Consistent marginals for the spin-½ Heisenberg chain with four-spin exchange

Each site n ∈ ℤ has a spin Sₙ of length ½ (ħ = 1), and

H = Σₙ [Sₙ·Sₙ₊₁ − (Sₙ·Sₙ₊₁)(Sₙ₊₂·Sₙ₊₃)].

Bound the ground-state energy per site, e, by requiring a cluster's density matrix to look translation invariant.

Gaps and percentages come from the printed, rounded numbers.

On S₁…S₆, sharing each term equally among its copies gives

K = (1/5) (S₁·S₂ + S₂·S₃ + S₃·S₄ + S₄·S₅ + S₅·S₆) − (1/3) [(S₁·S₂)(S₃·S₄) + (S₂·S₃)(S₄·S₅) + (S₃·S₄)(S₅·S₆)],

whose translates add up to H. The sectors of K begin at −0.86391 for total spin 0 (5 multiplets), −0.566 for 1 (9), 0.006 for 2 (5) and 0.1875 for 3 (1). So e ≥ −0.8640 (bounds are verified and rounded outwards). Averaged over translations, the true state has the same reduced density matrix (marginal) on S₁…S₅ and S₂…S₆, and minimizing ⟨K⟩ under that condition raises the bound to −0.7903. To see what matters, each row below requires one more operator to have the same mean on all its copies in the cluster. Each was picked for its gain and simplicity, from up to 13 tried at that step.

operator | copies' means in the previous optimal density matrix | e ≥ | part of the full gain so far
Sₙ·Sₙ₊₁ | −0.70, −0.18, −0.68, −0.18, −0.70 | −0.7903 | 100%

The multipliers of these conditions add terms that cancel between translates. Rounded, they give the certificate

K′ = 0.3 S₂·S₃ + 0.4 S₃·S₄ + 0.3 S₄·S₅ − 0.3 (S₁·S₂)(S₃·S₄) − 0.4 (S₂·S₃)(S₄·S₅) − 0.3 (S₃·S₄)(S₅·S₆).

The sectors of K′ begin at −0.79304 for total spin 0, −0.737 for 1, −0.194 for 2 and 0.1875 for 3. So e ≥ −0.7931. The last row's −0.7903 uses the multipliers before rounding, in a separate certificate.

On S₁…S₇, equal shares give −0.7638, and equal marginals on S₁…S₆ and S₂…S₇ give −0.7525.

operator | copies' means in the previous optimal density matrix | e ≥ | part of the full gain so far
Sₙ·Sₙ₊₂ | 0.184, 0.130, 0.164, 0.130, 0.184 | −0.7526 | 99%

Rounded, the multipliers of these conditions give

K″ = 0.16 S₁·S₂ + 0.18 S₂·S₃ + 0.16 S₃·S₄ + 0.16 S₄·S₅ + 0.18 S₅·S₆ + 0.16 S₆·S₇ − 0.24 (S₁·S₂)(S₃·S₄) − 0.26 (S₂·S₃)(S₄·S₅) − 0.26 (S₃·S₄)(S₅·S₆) − 0.24 (S₄·S₅)(S₆·S₇) + 0.16 S₁·S₃ − 0.2 S₂·S₄ + 0.08 S₃·S₅ − 0.2 S₄·S₆ + 0.16 S₅·S₇.

The sectors of K″ begin at −0.75303 for total spin ½, −0.499 for 3/2, −0.094 for 5/2 and 0.1875 for 7/2. So e ≥ −0.7531. The last row's −0.7526 uses the multipliers before rounding, and the full −0.7525 uses all the conditions, in separate certificates.

Matrix-product states of bond dimension χ give e ≤ −0.669 (χ = 2), −0.707 (χ = 4) and −0.711 (χ = 8 to 32). The best product state found has −0.313, so the correlation energy is about 0.398. The table's three lower bounds impose no condition, equal means for the terms of H, and equal marginals. The gap from the third to −0.711 is given relative to the correlation energy.

cluster | states | no condition | terms of H | marginals | gap | time
S₁…S₄ | 16 | −1.083 | −0.9375 | −0.9375 | 57% | 0.03 s
S₁…S₅ | 32 | −0.792 | −0.7903 | −0.7903 | 20% | 0.05 s
S₁…S₆ | 64 | −0.8640 | −0.7903 | −0.7903 | 20% | 0.07 s
S₁…S₇ | 128 | −0.7638 | −0.7525 | −0.7525 | 10% | 0.06 s
S₁…S₈ | 256 | −0.809 | −0.7525 | −0.7525 | 10% | 0.1 s
S₁…S₉ | 512 | −0.753 | −0.738 | −0.738 | 6.8% | 0.3 s
S₁…S₁₀ | 1024 | −0.783 | −0.738 | −0.738 | 6.8% | 5 s

Hence −0.738 ≤ e ≤ −0.711. The lower bound comes from the marginals on S₁…S₉, by a separate certificate that is not printed. On S₁…S₁₀, operators outside H add nothing to the digits of −0.738.

uncertified mean | optimum on 6 spins | on 10 | trial state
Sₙ·Sₙ₊₁ | −0.459 | −0.445 | −0.436
(Sₙ·Sₙ₊₁)(Sₙ₊₂·Sₙ₊₃) | 0.331 | 0.293 | 0.276

The optimum has entropy under 0.01 bits on S₁…S₆ but 1.00 on S₁…S₅, a drop that no translation-invariant state can have. On S₁…S₁₀ the drop is 1.0 bits.

With coefficient g on O = (Sₙ·Sₙ₊₁)(Sₙ₊₂·Sₙ₊₃), equal marginals within S₁…S₈ and freshly optimized trial states with χ ≤ 16 give:

g | e ≥ | e ≤ | product state | gap | ⟨O⟩ at the optimum | in the trial state
−0.25 | −0.529 | −0.508 | −0.266 | 8.7% | 0.292 | 0.265
−0.5 | −0.603 | −0.575 | −0.281 | 9.5% | 0.297 | 0.269
−1 | −0.7525 | −0.711 | −0.313 | 10% | 0.303 | 0.276
−1.5 | −0.905 | −0.850 | −0.344 | 11% | 0.306 | 0.280
−2 | −1.059 | −0.991 | −0.375 | 11% | 0.308 | 0.282